A local energy with a node for a quadratic-plus-sextic potential in five dimensions

(a) A particle in five dimensions has H = −∇² + V with V = r⁶/4 − r²/2 (ħ²/2m = 1). E₀ < E₁ < … are its levels among radial states. Bound the excited level E₁.
(b) As in (a), with V = r⁶/2 − r²/2.
(c) As in (a), with V = 4r⁶ − r²/2.

Bounds are rounded outwards (lower ones down, upper ones up). Gaps and percentages come from the rounded numbers as printed.

(a) Here ∇²ψ = ψ″ + 4ψ′/r, with weight r⁴.

Let ξ = P exp(−∫W dr) have one node. States that vanish at ξ's node form a subspace of codimension one, on which Barta's argument works on each side, so E₁ ≥ inf U with U = Hξ/ξ = V + div W − W² + (2WP′ − ∇²P)/P and div W = W′ + 4W/r. W is chosen to cancel the pole, and primes mean d/dr.

Take P = r² − 3/2 and W = 5r/3. Then
  2WP′ − ∇²P = 20r²/3 − 10 = (20/3)(r² − 3/2)
  V + div W − W² = r⁶/4 − 59r²/18 + 25/3
  U = r⁶/4 − 59r²/18 + 15
  U − 83/8 = r⁶/4 − 59r²/18 + 37/8 = (1/4)r²(r² − 2)² + (r² − 77/36)² + 65/1296 ≥ 0
so E₁ ≥ 83/8 > 10.37.

Take P = r² − 7/5 and W = r³/3 + 277r/210. Then
  2WP′ − ∇²P = 4r⁴/3 + 554r²/105 − 10 = (4r²/3 + 50/7)(r² − 7/5)
  V + div W − W² = 5r⁶/36 − 277r⁴/315 + 4121r²/44100 + 277/42
  U = 5r⁶/36 − 277r⁴/315 + 62921r²/44100 + 577/42
  U − 577/42 = 5r⁶/36 − 277r⁴/315 + 62921r²/44100 = (5/36)r²(r² − 554/175)² + 2563r²/73500 ≥ 0
so E₁ ≥ 577/42 > 13.73.

Upper bound. The eigenvalues of H on any two-dimensional subspace, its Ritz values, lie above E₀ and E₁ in turn. Take φ = √r·e^(−5r²/4) and the orthogonal χ = (r² − 6/5)φ. Matrix elements are taken as (g, Hh) = ∫(g′h′ + Vgh). Averaging over the normalized φ², ⟨rⁿ⁺²⟩/⟨rⁿ⟩ = (n + 6)/5, so ⟨1/r²⟩ = 5/4, ⟨r²⟩ = 6/5, ⟨r⁴⟩ = 48/25, ⟨r⁶⟩ = 96/25, ⟨r⁸⟩ = 1152/125 and ⟨r¹⁰⟩ = 16128/625. Then
  (φ, Hφ) = ⟨r⁶/4 + 23r²/4 − 5/2 + 1/(4r²)⟩ = 24/25 + 69/10 − 5/2 + 5/16 = 2269/400
  (φ, Hχ) = ⟨r⁸/4 − 3r⁶/10 + 23r⁴/4 − 72r²/5 + 17/4 − 3/(10r²)⟩ = 288/125 − 144/125 + 276/25 − 432/25 + 17/4 − 3/8 = −1213/1000
  (χ, Hχ) = ⟨r¹⁰/4 − 3r⁸/5 + 611r⁶/100 − 263r⁴/10 + 3253r²/100 − 33/5 + 9/(25r²)⟩ = 4032/625 − 3456/625 + 14664/625 − 6312/125 + 9759/250 − 33/5 + 9/20 = 3387/500
  ‖χ‖² = ⟨r⁴ − 12r²/5 + 36/25⟩ = 48/25 − 72/25 + 36/25 = 12/25
The Ritz values solve (E − 2269/400)(E − 1129/80) = 1471369/480000, so E₀ ≤ 3957/400 − √((211/50)² + 1471369/480000) < 5.33 and E₁ ≤ 3957/400 + √((211/50)² + 1471369/480000) < 14.47.

So 13.73 ≤ E₁ ≤ 14.47, a gap of 8.3% of the spacing E₁ − E₀ (8.90). Numerically (uncertified) E₁ ≈ 14.154. On the same scale the lower bounds 10.37 and 13.73 miss it by 43% and 4.8%, and the upper by 3.6%.

(b) Take P = r² − 1 and W = 5r/2. Then
  2WP′ − ∇²P = 10r² − 10 = 10(r² − 1)
  V + div W − W² = r⁶/2 − 27r²/4 + 25/2
  U = r⁶/2 − 27r²/4 + 45/2
  U − 103/8 = r⁶/2 − 27r²/4 + 77/8 = (r² − 2)²(r²/2 + 7/8) + (9/8)(r² − 7/3)² ≥ 0
so E₁ ≥ 103/8 > 12.87.

Take P = r² − 7/6 and W = r³/2 + 3r/2 + 5/(72r). Then
  2WP′ − ∇²P = 2r⁴ + 6r² − 175/18 = (2r² + 25/3)(r² − 7/6)
  V + div W − W² = r⁶/4 − 3r⁴/2 + 49r²/72 + 175/24 + 1055/(5184r²)
  U = r⁶/4 − 3r⁴/2 + 193r²/72 + 125/8 + 1055/(5184r²)
  r²(U − 169/10) = r⁸/4 − 3r⁶/2 + 193r⁴/72 − 51r²/40 + 1055/5184 = (1/4)(r⁴ − 3r² + 5/6)² + (1/72)(r² − 9/10)² + 2417/129600 ≥ 0
so E₁ ≥ 169/10 = 16.9.

Upper bound. Take φ = √r·e^(−3r²/2) and the orthogonal χ = (r² − 1)φ. Averaging over the normalized φ², ⟨rⁿ⁺²⟩/⟨rⁿ⟩ = (n + 6)/6, so ⟨1/r²⟩ = 3/2, ⟨r²⟩ = 1, ⟨r⁴⟩ = 4/3, ⟨r⁶⟩ = 20/9, ⟨r⁸⟩ = 40/9 and ⟨r¹⁰⟩ = 280/27. Then
  (φ, Hφ) = ⟨r⁶/2 + 17r²/2 − 3 + 1/(4r²)⟩ = 10/9 + 17/2 − 3 + 3/8 = 503/72
  (φ, Hχ) = ⟨r⁸/2 − r⁶/2 + 17r⁴/2 − 35r²/2 + 17/4 − 1/(4r²)⟩ = 20/9 − 10/9 + 34/3 − 35/2 + 17/4 − 3/8 = −85/72
  (χ, Hχ) = ⟨r¹⁰/2 − r⁸ + 9r⁶ − 32r⁴ + 131r²/4 − 11/2 + 1/(4r²)⟩ = 140/27 − 40/9 + 20 − 128/3 + 131/4 − 11/2 + 3/8 = 1231/216
  ‖χ‖² = ⟨r⁴ − 2r² + 1⟩ = 4/3 − 2 + 1 = 1/3
The Ritz values solve (E − 503/72)(E − 1231/72) = 7225/1728, so E₀ ≤ 289/24 − √((91/18)² + 7225/1728) < 6.59 and E₁ ≤ 289/24 + √((91/18)² + 7225/1728) < 17.50.

So 16.90 ≤ E₁ ≤ 17.50, a gap of 5.7% of the spacing E₁ − E₀ (10.6). Numerically (uncertified) E₁ ≈ 17.142. On the same scale the lower bounds 12.87 and 16.90 miss it by 40% and 2.3%, and the upper by 3.4%.

(c) Take P = r² − 2/3 and W = 15r/4. Then
  2WP′ − ∇²P = 15r² − 10 = 15(r² − 2/3)
  V + div W − W² = 4r⁶ − 233r²/16 + 75/4
  U = 4r⁶ − 233r²/16 + 135/4
  U − 23 = 4r⁶ − 233r²/16 + 43/4 = 4r²(r² − 9/8)² + 9(r² − 157/144)² + 119/2304 ≥ 0
so E₁ ≥ 23.

Upper bound. Take φ = √r·e^(−5r²/2) and the orthogonal χ = (r² − 3/5)φ. Averaging over the normalized φ², ⟨rⁿ⁺²⟩/⟨rⁿ⟩ = (n + 6)/10, so ⟨1/r²⟩ = 5/2, ⟨r²⟩ = 3/5, ⟨r⁴⟩ = 12/25, ⟨r⁶⟩ = 12/25, ⟨r⁸⟩ = 72/125 and ⟨r¹⁰⟩ = 504/625. Then
  (φ, Hφ) = ⟨4r⁶ + 49r²/2 − 5 + 1/(4r²)⟩ = 48/25 + 147/10 − 5 + 5/8 = 2449/200
  (φ, Hχ) = ⟨4r⁸ − 12r⁶/5 + 49r⁴/2 − 297r²/10 + 17/4 − 3/(20r²)⟩ = 288/125 − 144/125 + 294/25 − 891/50 + 17/4 − 3/8 = −1033/1000
  (χ, Hχ) = ⟨4r¹⁰ − 24r⁸/5 + 1297r⁶/50 − 272r⁴/5 + 3307r²/100 − 33/10 + 9/(100r²)⟩ = 2016/625 − 1728/625 + 7782/625 − 3264/125 + 9921/500 − 33/10 + 9/40 = 3567/1000
  ‖χ‖² = ⟨r⁴ − 6r²/5 + 9/25⟩ = 12/25 − 18/25 + 9/25 = 3/25
The Ritz values solve (E − 2449/200)(E − 1189/40) = 1067089/120000, so E₀ ≤ 4197/200 − √((437/50)² + 1067089/120000) < 11.76 and E₁ ≤ 4197/200 + √((437/50)² + 1067089/120000) < 30.22.

So 23.00 ≤ E₁ ≤ 30.22, a gap of 40% of the spacing E₁ − E₀ (18.0). Numerically (uncertified) E₁ ≈ 29.640. On the same scale the lower bound misses it by 37%, and the upper by 3.2%.